Second-order bounds on the Ge–P π bond order in GeP⁻

GeP⁻ has a bond of 2.08 Å, with z pointing from Ge to P. Ĥ is the Coulomb Hamiltonian of 10 electrons (38 more are frozen) in 8 orbitals: 10σ² 11σ² 12σ² 5π⁴ of Hartree–Fock (RHF) in aug-cc-pVDZ, and the 3 virtual combinations closest to the STO-3G space. Its rounded integrals define a finite-basis problem, not the continuum one. Energies are in Eh, with totals counted from E(RHF) = −2416.099 Eh. The Fock levels are 10σ −0.578 (63% on P), 11σ −0.318 (57% on Ge), 12σ −0.126 (55% on Ge), 5π −0.102 (63% on P), 6π 0.346 (63% on Ge) and 13σ 0.626 (52% on Ge). Percentages are uncertified weights of orbitals on atoms and, below, of vectors in excitations i → a of the RHF determinant (only the largest are listed).

ψ is the lowest of 328 ¹A₁ states (in C₂v), and A is the Ge–P π bond order, ½(u†v + v†u) summed over spin, for their atomic p_x orbitals u and v. Operators are projected on these states. Atomic orbitals are the valence STO-3G functions, projected on the active orbitals and Löwdin-orthogonalized. Enclose ⟨A⟩ in ψ with a width quadratic in the error of the trial states φ: the normalized Møller–Plesset wavefunctions through a given order. A sharp floor under the second level may be used. Bounds are rounded outwards. Widths are taken from the printed bounds; other table entries, intermediate steps and diagnostics use unrounded values.

As exceptions, shares of the width and ratios quoted in the text come from the printed numbers. The bound s on the sine of φ's angle to ψ is rounded up.

The one-electron matrix of A has the rounded eigenvalues −0.5, 0 (×6), 0.5. Filling the unrounded ones from either end with 5 pairs gives A₋ = −1 ≤ A ≤ A₊ = 1. The second ¹A₁ level (95% 5π → 6π), rounded down, is β = 0.145. A verified Cholesky factorization of Ĥ − β plus a rank-one term proves that only ψ lies below it (this step needs the whole matrix, and is not timed below). Let E and a be the means in φ, r = (Ĥ − E)φ, σ = ‖r‖ and f = (A − a)φ. By Temple and Eckart, the sine of φ's angle to ψ is at most s = σ/√(σ² + (β − E)²).

For x ⊥ φ, subtracting [Ĥ, |x⟩⟨φ| − |φ⟩⟨x|] from A leaves ⟨A⟩ unchanged since ψ is an eigenstate (the hypervirial theorem). In φ, the mean becomes a′ = a − 2⟨r, x⟩ and the spread ρ = ‖f − Kx‖, where K is Ĥ − E projected off φ. Splitting ψ along and across φ then puts ⟨A⟩ between a′ ∓ 2sρ + s²(A∓ − a′ ∓ 2σ‖x‖), and solving Kx ≈ f removes the term linear in s.

Order 4 has E = −0.0688 and σ = 0.007785, so s = 0.007785/√(0.007785² + 0.2138²) ≈ 0.0364. It has a = 0.91781, ‖f‖ = 0.3125 and ⟨r, f⟩ = 0.000547. On f, K has mean 0.67580 and root mean square 0.73548, so the best multiple is x = (0.67580/0.73548²) f = 1.25 f, with ρ = 0.3125×√(1 − (0.67580/0.73548)²) ≈ 0.123. With x minimizing ρ among m vectors f, Kf, …:
m | ms | ρ | ‖x‖ | a′ | 2sρ | lower | upper
0 | – | 0.312 | 0 | 0.91781 | 0.0227 | 0.892 | 0.941
1 | 0.3 | 0.123 | 0.390 | 0.91644 | 0.00897 | 0.904 | 0.926
2 | 1 | 0.0673 | 0.510 | 0.91606 | 0.00490 | 0.908 | 0.922
4 | 2 | 0.0311 | 0.596 | 0.91592 | 0.00227 | 0.9111 | 0.9184
8 | 3 | 0.00443 | 0.651 | 0.91595 | 0.000322 | 0.9130 | 0.9164
16 | 5 | 4.99×10⁻⁵ | 0.654 | 0.91596 | 3.63×10⁻⁶ | 0.9134 | 0.9161

At m = 16 the bounds are 0.91596 − 3.63×10⁻⁶ − 0.00132×(1.916 + 0.010) and 0.91596 + 3.63×10⁻⁶ + 0.00132×(0.084 + 0.010). The two terms in ρ are then 0.27% of the width, against 93% at m = 0. The last x is 55% 5π → 6π and 33% 5π² → 6π², and its largest contributions to a′ − a are −0.0015 (5π² → 6π²), 0.00046 (5π³ → 6π³) and −0.00043 (5π → 6π).

Diagonalization gives 0.91586, from which these errors are counted. Each row uses the first m within 15% of its best width (before clipping to A's range), and the last column divides its width by 0.0488, the distance from RHF's 0.9647 to the uncertified true 0.9159 (A₋ or A₊ marks a bound no better than that):
φ | dimension | σ | s | error of a | of the last a′ | width at m = 0 | m used | lower | upper | relative width
RHF | 1 | 0.267 | 0.879 | 0.049 | 0.064 | 1.9 | 0 | −0.9 | A₊ | 39
order 1 | 44 | 0.107 | 0.461 | 0.011 | 0.0078 | 0.75 | 8 | 0.47 | 0.98 | 10
order 2 | 251 | 0.0418 | 0.194 | 0.0095 | 0.0014 | 0.27 | 8 | 0.841 | 0.925 | 1.7
order 3 | 328 | 0.0179 | 0.0834 | 0.0022 | 0.00038 | 0.13 | 8 | 0.901 | 0.918 | 0.35
order 4 | 328 | 0.00778 | 0.0364 | 0.0019 | 9.8×10⁻⁵ | 0.049 | 16 | 0.9134 | 0.9161 | 0.055
order 6 | 328 | 0.00161 | 0.00755 | 0.00041 | 7.6×10⁻⁶ | 0.0098 | 16 | 0.91576 | 0.91588 | 0.0025

For RHF the commutator gains less than 15%. From order 1 to order 6, s falls 61-fold, the plain width 77-fold and the corrected one 4200-fold. The RHF value, 0.964689, is first excluded by order 2, and order 6 proves that correlation in this space lowers ⟨A⟩ by 0.04880 to 0.04893. Of the uncertified shift, −0.0488, changes of occupation (chiefly 11σ −0.015, 12σ −0.022, 5π −0.108, 6π +0.124 and 13σ +0.027) supply −0.0559. The other 0.0071 is off-diagonal, A_pq times the density matrix, with its largest term from 5π–6π (2×0.132×0.0268 ≈ 0.0071).

Changing Ge–P from 2.08 Å, with new orbitals, order 6 gives:
Ge–P | RHF | range | s | m | ρ | a′ | lower | upper
1.80 Å | 0.977 | [−1, 1] | 0.0039 | 16 | 1.9×10⁻⁵ | 0.939376 | 0.939347 | 0.939378
2.40 Å | 0.948 | [−1, 1] | 0.11 | 16 | 0.00013 | 0.886 | 0.866 | 0.888
2.80 Å | 0.915 | [−1, 1] | 0.99 | 0 | 0.42 | 0.9 | A₋ | A₊

So ⟨A⟩ falls at each step up to 2.40 Å.